Choosing moments to bound the energy of borole in the Pariser–Parr–Pople model

The molecule is C₄H₅B, with the SMILES B1C=CC=C1. Its five heavy atoms, numbered in that order, have one π orbital each, and the five bonds are 1–2–3–4–5 and 1–5. The Hamiltonian is H = −t Σ hᵢⱼ + Σ εᵢnᵢ + U Σ nᵢ↑nᵢ↓ + Σ Vᵢⱼ(nᵢ − zᵢ)(nⱼ − zⱼ), where hᵢⱼ = Σσ (c†ᵢσ cⱼσ + h.c.) hops along a bond. Here t = 2.4 eV and U = 11.26 eV. The site energy εᵢ is 9 eV on boron 1, and 0 elsewhere. The core charge zᵢ is 0 on atom 1, and 1 elsewhere. The geometry is idealized as flat, with bonds of 1.4 Å and regular rings. The last sum has each pair of atoms once. At r Å apart, Vᵢⱼ is Ohno's form U/√(1 + (Ur/14.4)²) rounded to 0.01 eV, which at the shortest distances gives 7.59 eV at 1.40 Å and 5.54 eV at 2.265 Å.

E₀ is the lowest energy of this finite lattice model with four π electrons. Which of 10 families of constraints raise a lower bound on it most?

Bounds are rounded outwards (lower ones down, upper ones up), and in the table of candidates, shares between 1.5% and 2% are rounded down. Unless stated otherwise, gaps and percentages come from the printed numbers.

The Hückel levels are −4.156, −1.483, 0.572, 3.883 and 10.184 eV, so four free electrons close a shell below a gap of 2.055 eV, at a total of −11.28 eV. With the interaction, the best determinant found, which breaks spin symmetry with |n↑ − n↓| up to 0.55, gives E₀ ≤ −8.9016 eV, and a numerical eigenvector of spin 1 over 100 determinants gives E₀ ≤ −9.2168 eV. Their difference, 0.3152 eV, serves as the correlation energy.

A ground state makes the matrix ⟨A†B⟩ positive semidefinite for A, B in any list of operators, and has ⟨A†(Σnᵢ − 4)⟩ = 0, so the least ⟨H⟩ under these conditions is a lower bound. The first list has 1, cᵢσ, nᵢ, nᵢ↑nᵢ↓, cᵢ↑cᵢ↓, the spins Sᵢ and their adjoints. Averaging over spin rotations and the symmetry (2↔5, 3↔4) leaves 46 unknown moments, and the bound is −12.0765 eV. No state has the optimal moments found. They make atom 3 empty, single and double with probabilities p₀ = 0.042, p₁ = 0.958 and p₂ = 0.000, for which Cauchy–Schwarz limits √(⟨h₂₃⟩² + ⟨h₃₄⟩²) to √(8p₁)(√p₀ + √p₂) = 0.57, yet they have √(1.650² + 0.574²) = 1.75.

At atom 1 the equations of motion are
  [c₁↑, H] = 9c₁↑ − 2.4c₂↑ − 2.4c₅↑ + 11.26n₁↓c₁↑ + φc₁↑,
  [n₁↓c₁↑, H] = 20.26n₁↓c₁↑ + φn₁↓c₁↑ − 2.4(n₁↓c₂↑ − S⁻₁c₂↓ + c†₂↓c₁↑c₁↓) − 2.4(n₁↓c₅↑ − S⁻₁c₅↓ + c†₅↓c₁↑c₁↓),
where φ = 7.59(n₂ − 1) + 7.59(n₅ − 1) + 5.54(n₃ − 1) + 5.54(n₄ − 1) is the potential of the other atoms.
They suggest some of these 10 candidates, each taken together with adjoints, spin-rotated images and i ↔ j:
- Hubbard operators: nᵢ↓cᵢ↑ on the 5 atoms
- bond hops: c†ᵢσ cⱼσ′ on the 5 bonds
- bond pairs: cᵢσ cⱼσ′ on the 5 bonds
- spin-dressed electrons: Sᶻᵢcⱼ↑ + S⁻ᵢcⱼ↓ on the 5 bonds
- charge-dressed electrons: nᵢcⱼ↑ on the 5 bonds
- electron triples: cᵢ↑cᵢ↓cⱼ↑ on the 5 bonds
- exchange operators: Sᵢ·Sⱼ on the 5 bonds
- distant spin dressings: Sᶻᵢcₖ↑ + S⁻ᵢcₖ↓ on the 5 pairs i, k two bonds apart
- distant charge dressings: nᵢcₖ↑ on the 5 pairs i, k two bonds apart
- three-site density matrices: ρ ⪰ 0 on the 5 connected triples

Each round tries every candidate left. The table gives the share of the remaining gap that it closes, and the best is kept. A row ends when its family is kept. We stop after six rounds. Figures for sets whose bounds aren't printed use unrounded values.

candidate | round 1 | round 2 | round 3 | round 4 | round 5 | round 6
Hubbard operators | 29% | 28% | 13% | 41%
bond hops | 45% | 1.8% | 5% | 2% | 0% | 0%
bond pairs | 15% | <0.1% | 0.2% | <0.1% | 0% | 0.3%
spin-dressed electrons | 0% | 39%
charge-dressed electrons | 13% | 8% | 19%
electron triples | 0% | 1% | 0.2% | 0% | 0% | 0%
exchange operators | 0% | 0% | 0% | 0% | 0% | 0%
distant spin dressings | 0% | 3% | 8% | 19% | 25% | 54%
distant charge dressings | 6% | 1% | 14% | 24% | 60%
three-site density matrices | 60%

round | added | moments | largest block | seconds for the kept set | E₀ ≥ | gap/correlation energy
1 | three-site density matrices | 240 | 8 | 0.3 | −10.3619 | 363%
2 | spin-dressed electrons | 256 | 8 | 0.4 | −9.9097 | 220%
3 | charge-dressed electrons | 292 | 13 | 0.3 | −9.7794 | 178%
4 | Hubbard operators | 302 | 16 | 0.4 | −9.5509 | 106%
5 | distant charge dressings | 344 | 18 | 0.6 | −9.3509 | 43%
6 | distant spin dressings | 383 | 23 | 0.9 | −9.2787 | 20%

The spin-dressed electrons work together with the three-site density matrices: they raise the bound by under 0.001 eV in round 1, but by 0.4522 eV in round 2. Once the three-site density matrices are in, the gain from bond hops falls from 1.283 eV to 0.021 eV. Leaving one family out of the final set multiplies its gap by 1.66 (three-site density matrices), 3.2 (spin-dressed electrons), 3.1 (charge-dressed electrons), 3.9 (Hubbard operators), 4.1 (distant charge dressings) and 2.2 (distant spin dressings).

Here are some uncertified moments of the optima found, beside the symmetry-averaged trial state's.

moment | round 1 | round 2 | round 6 | trial state
⟨n₁⟩ | 0.559 | 0.566 | 0.553 | 0.605
⟨n₂⟩ | 0.759 | 0.769 | 0.773 | 0.742
⟨n₃⟩ | 0.962 | 0.948 | 0.950 | 0.955
⟨n₁↑n₁↓⟩ | 0.020 | 0.028 | 0.035 | 0.031
⟨n₂↑n₂↓⟩ | 0.051 | 0.080 | 0.070 | 0.061
⟨n₃↑n₃↓⟩ | 0.120 | 0.154 | 0.138 | 0.156
⟨h₁₂⟩ | 0.908 | 0.886 | 0.848 | 0.868
⟨h₂₃⟩ | 1.088 | 1.113 | 1.068 | 1.013
⟨h₃₄⟩ | 1.121 | 1.046 | 1.085 | 1.202
⟨S₁·S₂⟩ | −0.071 | −0.073 | −0.040 | −0.028
⟨S₂·S₃⟩ | −0.251 | −0.178 | −0.175 | −0.100
⟨S₃·S₄⟩ | −0.274 | −0.156 | −0.197 | −0.174

The mean occupations per one-electron orbital, each rounded on its own, are:

level | round 1 | round 2 | round 6 | trial state
−4.156 | 1.954 | 1.930 | 1.901 | 1.924
−1.483 | 1.044 | 1.087 | 1.091 | 0.996
0.572 | 0.800 | 0.750 | 0.754 | 0.805
3.883 | 0.013 | 0.029 | 0.051 | 0.040
10.184 | 0.189 | 0.205 | 0.203 | 0.235

With the multipliers checked in interval arithmetic, the families kept give −9.2787 ≤ E₀ ≤ −9.2168 eV.